Ising model on the pyrochlore lattice, with J₁, J₃ and J₃′

The infinite pyrochlore lattice has sites (0,0,0), (1,1,0), (1,0,1), (0,1,1), repeated with periods (2,2,0), (2,0,2) and (0,2,2), with metric R² = x² + y² + z². Each site has a spin σ = ±1, and H = Σ J σᵢσⱼ, counting each pair once, with couplings labelled by symmetry class.

class | R² | example | pairs per site
1 | 2 | (0,0,0) to (1,1,0) | 3
3 | 8 | (0,0,0) to (−2,2,0), no site at its midpoint | 3
3′ | 8 | (0,0,0) to (2,2,0), a site at its midpoint | 3

Bound the ground-state energy per site, E₀, for (J₁, J₃, J₃′) = (−5, 1, 1), (3, 1, −1), (−8, 1, 5), (2, 1, 1), (−3, 2, −1), (−3, 1, 1) and (−20, 7, 1).

With spatial averages C = ⟨σᵢσⱼ⟩, the energy per site is E = 3J₁C₁ + 3J₃C₃ + 3J₃′C₃′. An inequality that holds in every state of a small cluster can be averaged over all the cluster's symmetry images. That makes it a linear constraint on these moments in any configuration, periodic or not. Below, a, b, c, … are the values on a cluster's sites, in order, and brackets give the classes of their pairs. Each step adds a constraint that the last optimum violates, and minimizes E again. The steps were picked from a wider search, with the final certificate known.

For (−5, 1, 1), E = −15C₁ + 3C₃ + 3C₃′. Term by term, E ≥ −21 at the moments (C₁, C₃, C₃′) = (1, −1, −1).
On the straight row a (0,0,0), b (1,1,0), c (2,2,0) [ab, bc in class 1; ac in 3′], ⟨(a−b+c)²⟩ = 3 − 4C₁ + 2C₃′ ≥ 1, as the sum is odd, so L₁ = 1 − 2C₁ + C₃′ ≥ 0. It was −2 at the last optimum; now linear programming gives E ≥ −15 at (1, −1, 1).
On the equilateral triangle a (0,0,0), b (2,2,0), c (2,0,2) [bc in 3; ab, ac in 3′], (b+c−a)² ≥ 1 gives L₂ = 1 + C₃ − 2C₃′ ≥ 0. It was −2; now E ≥ −21/2 at (1/2, −1, 0).
On (0,0,0), (−2,2,0), (−2,0,2) [all pairs in class 3], (a+b+c)² ≥ 1 gives L₃ = 1 + 3C₃ ≥ 0. It was −2; now E ≥ −10 at (2/3, −1/3, 1/3).
On a (2,0,2), b (2,2,0), c (1,1,0), d (1,0,1) [bc, cd, da in 1; ab in 3], one of a ≠ b, b = c, c = d, d = a must fail. Their failure rates obey (1 + C₃)/2 + 3(1 − C₁)/2 ≥ 1, or L₄ = 2 − 3C₁ + C₃ ≥ 0. It was −1/3; now E ≥ −9 at (1, 1, 1).
The certificate is E + 9 = 3L₁ + 3L₄, in which no term is negative. From above, a search of periodic cells suggests σ = +1 everywhere. Per cell 0 of 12, 0 of 12 and 0 of 12 pairs are antiparallel, which matches the optimum, so E₀ = −9.
Relative to the ordering energy (a uniformly random configuration’s energy minus this one’s), 9, the gap went 133%, 67%, 17%, 11%, 0, and dropping one constraint reopens it to 67% (L₁) or 11% (L₄). For general couplings the multipliers are −6J₁ − 18J₃ − 9J₃′ on L₁, −3J₁ − 9J₃ − 6J₃′ on L₂ and 3J₁ + 12J₃ + 6J₃′ on L₄. Varying J₃ alone, the proof holds for 3/4 ≤ J₃ ≤ 1.

For (3, 1, −1), E = 9C₁ + 3C₃ − 3C₃′. With L₁ to L₄, E ≥ −11 at (−1, −1/3, 1/3).
On (0,0,0), (1,1,0), (1,0,1) [all pairs in class 1], (a+b+c)² ≥ 1 gives L₅ = 1 + 3C₁ ≥ 0. It was −2; now E ≥ −5 at (−1/3, −1/3, 1/3).
The certificate is E + 5 = (3/2)L₂ + (1/2)L₃ + 3L₅. Take σ = −1 only at (0,0,0), (2,2,0), (1,5,0), (0,1,1), (3,2,1), (1,4,1), (1,3,2), (0,3,3), with periods (2,0,2), (2,4,−2), (−2,4,2) (16-site cell). Per cell 32 of 48, 32 of 48 and 16 of 48 pairs are antiparallel, which matches the optimum, so E₀ = −5.
Relative to the ordering energy, 5, the gap went 120%, 0, and dropping one constraint reopens it to 40% (L₂), 20% (L₃) or 120% (L₅). As C₃′ = 1/3 − (1/2)L₂ + (1/6)L₃, any configuration within ε of E₀ has 1/3 − (1/3)ε ≤ C₃′ ≤ 1/3 + (1/3)ε.

For (−8, 1, 5), E = −24C₁ + 3C₃ + 15C₃′. With L₁ to L₅, E ≥ −16 at (0, −1/3, −1).
On the sites of L₂, (a+b+c)² ≥ 1 gives L₆ = 1 + C₃ + 2C₃′ ≥ 0. It was −4/3; now E ≥ −14 at (1/3, −1/3, −1/3).
The certificate is E + 14 = 12L₁ + (1/2)L₃ + (3/2)L₆. Take σ = −1 only where y ≡ 0, 3 mod 4 (8-site cell). Per cell 8 of 24, 16 of 24 and 16 of 24 pairs are antiparallel, which matches the optimum, so E₀ = −14.
Relative to the ordering energy, 14, the gap went 14%, 0, and dropping one constraint reopens it to 157% (L₁), 4.1% (L₃) or 14% (L₆). For general couplings the multipliers are −3J₁/2 on L₁, (4J₃ − J₁ − 2J₃′)/4 on L₃ and (3J₁ + 6J₃′)/4 on L₆. Varying J₃ alone, the proof holds for J₃ ≥ 1/2.

For (2, 1, 1), E = 6C₁ + 3C₃ + 3C₃′. With L₁ to L₆, E ≥ −4 at (−1/3, −1/3, −1/3).
The certificate is E + 4 = (1/2)L₃ + 2L₅ + (3/2)L₆. Take σ = −1 only where 2x + y ≡ 0, 3 mod 4 (8-site cell). Per cell 16 of 24, 16 of 24 and 16 of 24 pairs are antiparallel, which matches the optimum, so E₀ = −4.
Relative to the ordering energy, 4, dropping one constraint reopens the gap to 25% (L₃), 100% (L₅) or 50% (L₆). The simpler choice of σ = −1 only where y ≡ 0 mod 2 (4-site cell) has moments (−1/3, 1, 1), so the certificate's nonzero terms are L₃ = 4 and L₆ = 4, and it lies (1/2)·4 + (3/2)·4 = 8 above the lower bound.

For (−3, 2, −1), E = −9C₁ + 6C₃ − 3C₃′. With L₁ to L₆, E ≥ −8 at (5/9, −1/3, 1/3).
On a (3,0,−1), b (3,−1,0), c (4,0,0), d (1,1,0), e (2,2,0), f (1,0,1), g (3,2,1), k (2,0,2), l (3,1,2), add these lines, whose means follow the arrows:
  −(ab + ac + bc) − 3(de + fk + gl) − 4(df + eg + kl) → −24C₁
  af + ag + bd + bl + ce + ck + dl + ek + fg → 9C₃
  dg + dk + ef + el + fl + gk − (ad + ae + bf + bk + cg + cl) → 0, in a further class 2, with R² = 6
Over 2⁹ states the least sum is −15, so L₇ = 5 − 8C₁ + 3C₃ ≥ 0. It was −4/9; now E ≥ −15/2 at (1/2, −1/3, 1/3).
The certificate is E + 15/2 = (3/2)L₂ + (3/8)L₃ + (9/8)L₇. Take σ = −1 only at (0,0,0), (1,1,0), (2,2,0), (3,3,0), (1,0,1), (0,1,1), (3,2,1), (0,3,3), with periods (2,0,2), (2,4,−2), (−2,4,2) (16-site cell). Per cell 12 of 48, 32 of 48 and 16 of 48 pairs are antiparallel, which matches the optimum, so E₀ = −15/2.
Relative to the ordering energy, 15/2, the gap went 6.7%, 0, and dropping one constraint reopens it to 27% (L₂), 10% (L₃) or 6.7% (L₇). As C₃′ = 1/3 − (1/2)L₂ + (1/6)L₃, any configuration within ε of E₀ has 1/3 − (1/3)ε ≤ C₃′ ≤ 1/3 + (4/9)ε.

For (−3, 1, 1), E = −9C₁ + 3C₃ + 3C₃′. With L₁ to L₇, E ≥ −11/2 at (1/2, −1/3, 0).
On a (3,0,−1), b (2,1,−1), c (3,−1,0), d (4,0,0), e (1,1,0), f (2,2,0), g (2,−1,1), k (1,0,1), l (0,1,1), m (4,1,1), o (3,2,1), p (2,3,1), r (2,0,2), s (3,1,2), t (0,2,2), u (1,3,2), v (2,1,3), w (1,2,3), add:
  −3(ac + ad + be + bf + cd + el + fp + gk + gr + kl + mo + ms + op + rv + sv + tu + tw + uw) − 6(ab + cg + dm + ef + ek + fo + kr + lt + os + pu + rs + vw) → −126C₁
  4(es + fr + ko) + 3(bg + bm + gm + lp + lv + pv) + 2(ak + ao + ce + cs + df + dr + eu + ft + kw + ow + rt + su) → 54C₃
  3(bl + bp + gl + gv + mp + mv) → 18C₃′
Over 2¹⁸ states the least sum is −78, so L₈ = 13 − 21C₁ + 9C₃ + 3C₃′ ≥ 0. It was −1/2; now E ≥ −27/5 at (7/15, −1/3, −1/15).
The certificate is E + 27/5 = (12/5)L₁ + (2/5)L₃ + (1/5)L₈. Take σ = −1 only at (0,−1,−1), (−1,−1,0), (0,0,0), (4,0,0), (1,1,0), (5,1,0), (2,2,0), (3,3,0), (4,4,0), (1,5,0), (−1,−2,1), (−2,−1,1), (1,0,1), (5,0,1), (0,1,1), (4,1,1), (−1,2,1), (3,2,1), (−2,3,1), (2,3,1), (1,4,1), (0,−2,2), (1,−1,2), (0,2,2), (1,3,2), (2,4,2), (1,−2,3), (0,−1,3), (0,0,4), (1,0,5), with periods (6,0,−2), (2,0,6), (4,6,2) (60-site cell). Per cell 40 of 180, 104 of 180 and 80 of 180 pairs are antiparallel, and the moments are (5/9, −7/45, 1/9), so −27/5 ≤ E₀ ≤ −77/15. The gap, (2/5)·(8/15) + (1/5)·(4/15) = 4/15, comes from L₃ = 8/15 and L₈ = 4/15. The search did not close it.
Relative to the ordering energy, 77/15, the gap went 7.1%, 5.2%, and dropping one constraint widens it to 59% (L₁), 8.9% (L₃) or 7.1% (L₈). The simpler choice of σ = −1 only at (0,0,0), (1,1,0), (2,2,0), (3,3,0), (1,0,1), (0,1,1), (3,2,1), (0,5,1), with periods (2,0,2), (2,4,−2), (−2,4,2) (16-site cell) has moments (1/2, −1/3, 1/6), so the certificate's nonzero term is L₁ = 1/6, and it lies (12/5)·(1/6) = 2/5 above the lower bound.

For (−20, 7, 1), E = −60C₁ + 21C₃ + 3C₃′. With L₁ to L₈, E ≥ −332/9 at (5/9, −5/27, 1/9).
On a cluster of 19 sites, optimized weights (not listed), checked on all 2¹⁹ states, give L₉ = 23 − 39C₁ + 12C₃ + 6C₃′ ≥ 0. It was −2/9; now E ≥ −184/5 at (3/5, −1/15, 1/5).
The certificate is E + 184/5 = (3/5)L₁ + (27/5)L₇ + (2/5)L₉. Take σ = +1 only at (1,−3,0), (0,0,0), (1,1,0), (1,0,1), (0,1,1), (2,0,2), (0,2,2), (1,3,2), (3,0,3), (2,1,3), (1,2,3), (0,3,3), (1,1,4), with periods (2,2,4), (−2,4,2), (4,4,−4) (36-site cell). Per cell 18 of 108, 48 of 108 and 34 of 108 pairs are antiparallel, and the moments are (2/3, 1/9, 10/27), so −184/5 ≤ E₀ ≤ −329/9. The gap, (3/5)·(1/27) + (2/5)·(5/9) = 11/45, comes from L₁ = 1/27 and L₉ = 5/9. The search did not close it.
Relative to the ordering energy, 329/9, the gap went 0.91%, 0.67%, and dropping one constraint widens it to 1.2% (L₁), 5.3% (L₇) or 0.91% (L₉). The simpler choice of σ = −1 only at (0,0,0), (1,1,0), (2,2,0), (3,3,0), (1,0,1), (0,1,1), (3,2,1), (0,5,1), with periods (2,0,2), (2,4,−2), (−2,4,2) (16-site cell) has moments (1/2, −1/3, 1/6), so the certificate's nonzero terms are L₁ = 1/6 and L₉ = 1/2, and it lies (3/5)·(1/6) + (2/5)·(1/2) = 3/10 above the lower bound.

The searches whose results were kept took 4 s.